Lower bounds from smaller clusters, for charges (+2, −1, −1, −1) of masses (3, 1.5, 1.5, 1)

Four point charges move in continuous three-dimensional space, with H = Σ pᵢ²/2mᵢ + Σᵢ<ⱼ qᵢqⱼ/rᵢⱼ and ħ = 1. Particles 1 to 4 have charges +2, −1, −1, −1 and masses 3, 1.5, 1.5, 1. E is the bottom of the spectrum, at zero total momentum, with identical particles symmetric in space. Labels such as 12 name groups of particles. Bound E by splitting H.

Bounds are rounded outwards (lower ones down, upper ones up). Gaps, and percentages of them, come from the printed numbers.

If H is split into pieces, E is at least the sum of their ground energies. An attraction −g/r with kinetic energy νk²/2, where the momentum k is conjugate to the separation, has the ground energy −g²/(2ν). An isolated pair has ν = 1/mᵢ + 1/mⱼ:
attracting pairs | g | ν | energy alone
12, 13 | 2 | 1 | −2
14 | 2 | 4/3 | −1.5

Drop the repulsions (23, 24, 34) and divide each particle's kinetic energy equally among its attractions. Rounded down, the pairs get ν₁₂ = ν₁₃ = 7/9; ν₁₄ = 10/9, so E ≥ −½[2 × 4/(7/9) + 4/(10/9)] ≥ −6.9429. Better, particle 1 gives 0.5 to 12 and 0.5 to 13. Then ν₁₂ = ν₁₃ = 5/6; ν₁₄ = 1, and E ≥ −½[2 × 4/(5/6) + 4/1] = −6.8000.

At zero total momentum p₁ can be eliminated, and any combination Σcₙpₙ with cⱼ − cᵢ = 1 (and c₁ = 0) is conjugate to the separation of i and j. A semidefinite program picks
k₁₂ = p₂ + 0.167p₃ + 0.181p₄, ν₁₂ = 0.959
k₁₃ = 0.167p₂ + p₃ + 0.181p₄, ν₁₃ = 0.959
k₁₄ = 0.103p₂ + 0.103p₃ + p₄, ν₁₄ = 1.269
To three decimals, Σνk² is 0.999p₂² + 0.999p₃² + 1.332p₄² + 0.668p₂·p₃ + 0.667p₂·p₄ + 0.667p₃·p₄, and twice the kinetic energy is p₂² + p₃² + 1.333p₄² + 0.667p₂·p₃ + 0.667p₂·p₄ + 0.667p₃·p₄. Unrounded, the latter minus the former is positive semidefinite. So E ≥ −½[2 × 4/0.959 + 4/1.269] ≥ −5.7471.

A triple can also keep part of a repulsion. Each takes a positive part of the kinetic form, which fixes its three ν (rounded here, with their shares of the isolated values; the rest of each is spent in triples that lack that pair). Its energy is at least inf (hφ)/φ for its Hamiltonian h and any φ > 0 (Barta). Here log φ is a polynomial of 255 terms in compactified distances, and Bernstein expansions verify the infimum. With optimized shares:
123: potential −1.18/r₁₂ − 1.18/r₁₃ + 1/r₂₃, with ν₁₂ = 0.5499 (55%), ν₁₃ = 0.5499 (55%), ν₂₃ = 0.5480 (41%). Its pair 12 alone would have −1.266, and the triple is above −1.46568.
124 (and likewise 134): potential −0.82/r₁₂ − 1/r₁₄ + 1/r₂₄, with ν₁₂ = 0.4482 (45%), ν₁₄ = 0.6643 (50%), ν₂₄ = 0.5781 (35%). Its pair 14 alone would have −0.7527, and the triple is above −0.76125.
So E ≥ −1.46568 − 2 × 0.76125 ≥ −2.9882.

From above, the separately calculated fragments 123 + 4 give E ≤ −2.9014, which 200 correlated Gaussians don't improve. Relative to that energy:
pieces | E ≥ | gap | seconds
pairs, equal shares | −6.9429 | 139% | –
pairs, tuned shares | −6.8000 | 134% | –
pairs, mixed momenta | −5.7471 | 98% | 0.03
triples | −2.9882 | 3.0% | 36
Thus −2.9882 ≤ E ≤ −2.9014, from the row for triples. Triples close 97% of the gap that pairs leave.

The rest is uncertified. The triples' own trial energies add up to −2.9659, so up to about 26% of their gap comes from bounding them, and the rest from the splitting. With the repulsions dropped, the best triples would give about −5.72. The last column is the loss, relative to |E|, of the best splitting without that triple and its copies.
triple | loss without it
123 | 40%
124 (×2) | 53%